Sums of squares for the gap of a 5-state chain with a matrix-product ground state

On an infinite chain with the states |0⟩, |1⟩, |2⟩, |3⟩, |4⟩, Ω has amplitudes ⋯A(s₁)A(s₂)⋯, where
A(0) = [[0,0,0], [1,0,0], [0,0,0]]
A(1) = [[1,0,0], [0,1,0], [1,0,0]]
A(2) = [[0,1,0], [0,0,0], [0,−1,0]]
A(3) = [[0,0,0], [0,1,0], [−1,0,1]]
A(4) = [[0,0,0], [1,0,−1], [0,1,0]]
In H = Σhᵢ, each h projects 2 adjacent sites on the kernel of their density matrix in Ω. Bound the bulk gap Δ.

All bounds are rounded outwards (lower ones down, upper ones up). The percentage width comes from the printed bounds, as does the percentage after “at least”, which is rounded down.

The entries of A(s₁)A(s₂) give the 2-site states that occur in Ω:
(1,1): |11⟩ + |20⟩ + |24⟩
(1,2): |12⟩ + |21⟩ + |23⟩
(1,3): −|24⟩
(2,1): |01⟩ + |10⟩ + |14⟩ + |30⟩ + |34⟩ + |43⟩
(2,2): |02⟩ + |11⟩ + |13⟩ + |31⟩ + |33⟩ + 2|42⟩ − |44⟩
(2,3): −|14⟩ − |34⟩ − |43⟩
(3,1): |11⟩ − |20⟩ − |24⟩ − |33⟩ + |40⟩ + |44⟩
(3,2): |12⟩ − |21⟩ − |23⟩ − 2|32⟩ + |34⟩ + |41⟩ + |43⟩
(3,3): |24⟩ + |33⟩ − |44⟩
They span 9 of 25 dimensions. Products of length 2 span all 3×3 matrices and 3 sites have exactly 9 zero-energy states. So on any longer stretch those differ only by their end indices, and Ω is the infinite chain's only one. The range of h, split into the parts P that it does not mix, is the orthogonal complement, spanned by these orthogonal vectors (squared norms in brackets):
P₁: φ₁ = |00⟩ (1); φ₂ = |03⟩ (1); φ₃ = |04⟩ (1); φ₄ = |22⟩ (1)
P₂: φ₅ = |01⟩ − |10⟩ (2); φ₆ = |01⟩ + |10⟩ − 2|30⟩ (6)
P₃: φ₇ = |02⟩ − |13⟩ (2); φ₈ = |02⟩ + |13⟩ − |42⟩ (3); φ₉ = |11⟩ − |20⟩ − |31⟩ − 2|40⟩ (7); φ₁₀ = 7|02⟩ − 6|11⟩ + 7|13⟩ + 6|20⟩ − 36|31⟩ + 12|40⟩ + 14|42⟩ (1806)
P₄: φ₁₁ = |21⟩ − |23⟩ (2); φ₁₂ = |34⟩ − |43⟩ (2); φ₁₃ = |32⟩ + 2|41⟩ (5); φ₁₄ = 2|12⟩ + 4|14⟩ − |21⟩ − |23⟩ − 2|34⟩ − 2|43⟩ (30); φ₁₅ = 4|12⟩ − 2|14⟩ − 2|21⟩ − 2|23⟩ + 4|32⟩ + |34⟩ − 2|41⟩ + |43⟩ (50)
P₅: φ₁₆ = |33⟩ + |44⟩ (2)

The transfer map E(X) = ΣA(s)XA(s)ᵀ is [[1,0,1,0,0], [1,0,−1,0,0], [2,−1,2,−1,1], [1,0,−1,0,0], [2,−1,2,−1,1]] on X₁₁,X₁₃,X₂₂,X₃₁,X₃₃ and [[1,0,0,0], [0,1,0,0], [1,0,1,−1], [0,1,−1,1]] on X₁₂,X₂₁,X₂₃,X₃₂. From (x + 1)x³(x − 1)³(x − 2)(x − 4) = 0 its top eigenvalue is λ = 4, with left eigenvector L = [[2,0,−1], [0,3,0], [−1,0,1]] and right R = [[2,0,−1], [0,6,0], [−1,0,6]]. The next in modulus is 2, so the correlation length is 1.44.

Upper bound. Superpose, with phases zˣ = e^(ikx), the states in which site x has B in place of A, where B(0) = 0, B(1) = 2e₂₁, B(2) = −e₂₂, B(3) = −e₂₁ + 2e₂₃ − 2e₃₂, B(4) = 4e₂₂ + e₃₃ in matrix units eᵢⱼ. A term of H feels only the copies with B under it, and each φ with N ≠ 0 contributes:
φ | N = ⟨φ|BA + zAB⟩ | tr(N†LNR)/‖φ‖²
φ₄ | −ze₁₂ + ze₃₂ | 30
φ₆ | 4e₃₁ | 16/3
φ₇ | ze₂₁ − 2ze₂₃ | 45
φ₈ | −ze₂₁ + 2ze₂₃ + (1+z)e₃₂ | 34 + 4 cos k
φ₉ | −6e₂₁ + 2e₃₂ | 240/7
φ₁₀ | (−6−91z)e₂₁ + 14ze₂₃ + (58−14z)e₃₂ | 13739/301 − (64/43) cos k
φ₁₁ | 3ze₁₁ − 2ze₁₃ − 3ze₃₁ + 2ze₃₃ | 135
φ₁₂ | (−2+2z)e₂₂ + (−1+z)e₃₁ + (1−z)e₃₃ | 82 − 82 cos k
φ₁₃ | (5−z)e₂₂ + (2+4z)e₃₁ | 508/5 − (148/5) cos k
φ₁₄ | −ze₁₁ − 2ze₁₃ + (−6+2z)e₂₂ + (6+3z)e₃₁ + (−6−4z)e₃₃ | 587/15 − 4 cos k
φ₁₅ | −2ze₁₁ − 4ze₁₃ + (−2−10z)e₂₂ + (−5−3z)e₃₁ + (3+7z)e₃₃ | 1422/25 + (626/25) cos k
φ₁₆ | (2−z)e₂₁ + (−2+z)e₂₃ + (−1+2z)e₃₂ | 90 − 72 cos k
The sum 698.9 − 160.0 cos k, over λ²tr(LR) = 480, is the energy per site: 1.123 at k = 0. Copies 0,1,2,3 sites apart overlap by 15/4, 617/480, 373/480, 751/1920, and the Fourier sum of all overlaps is the squared norm per site, 6799/720. So Δ ≤ 0.119. The single mode Σₓe^(ikx)(Oₓ − ⟨O⟩)Ω with O = |4⟩⟨3| and k = 0 gives 0.438. Optimizing B on 1, 2, 3 sites (36, 180, 900 parameters, 9 s) gives Δ ≤ 0.114, 0.101, 0.0991 at k = 0.

Lower bounds. Let εₘ be the least nonzero level of m consecutive terms with open ends. Terms more than 1 apart commute, so their products are ≥ 0, and ‖h‖ ≤ 1. Squaring the block and adding its translates, as Knabe did, then gives Δ ≥ (mεₘ − 1)/(m − 1), which no length below makes positive. More flexibly, a semidefinite program makes Σᵢⱼhᵢhⱼ/(m − |i − j|) − γΣhᵢ/m + Y⊗1 − 1⊗Y ≥ 0 on the block, where Y acts on the excited states of m − 1 terms, within each class of strings that they connect. Over all translates Y cancels and only distant products are missing, so H² ≥ γH and Δ ≥ γ.
m | largest matrix | εₘ ≥ | unknowns in Y | γ | seconds
2 | 57 | 0.1148 | 33 | fails (≈ −0.41) | 0.1
3 | 307 | 0.1505 | 2780 | 0.0803 | 15

What mattered at m = 3. Each version of that inequality is limited by a worst block state (uncertified), whose products at distance 0, 1, … add up to about the best γ, in units of its energy. With Y = 0 it has 18, 54, 28% of its energy on successive terms, whereas Y forces equal shares.
version | % of its energy in the leading parts of h | products by distance | γ
Y = 0 | P₄: 51, P₃: 32, P₅: 8, P₂: 7, the rest: 2 | 1.000, −1.288, 0.074 | none
no products beyond distance 1 | P₄: 56, P₃: 32, P₅: 5, P₂: 4, the rest: 3 | 1.000, −1.121 | none
full | P₄: 59, P₃: 31, P₅: 5, P₁: 3, the rest: 2 | 1.0000, −1.0057, 0.0860 | 0.0803
The best trial state puts 3, 2, 31, 59, 5% of its energy in P₁, P₂, P₃, P₄, P₅.

So 0.0803 ≤ Δ ≤ 0.0991, a width of 19% of the upper bound. The level ε₃ exceeds Δ by at least 51%. A ring of 6 sites has gap 0.0979 (uncertified).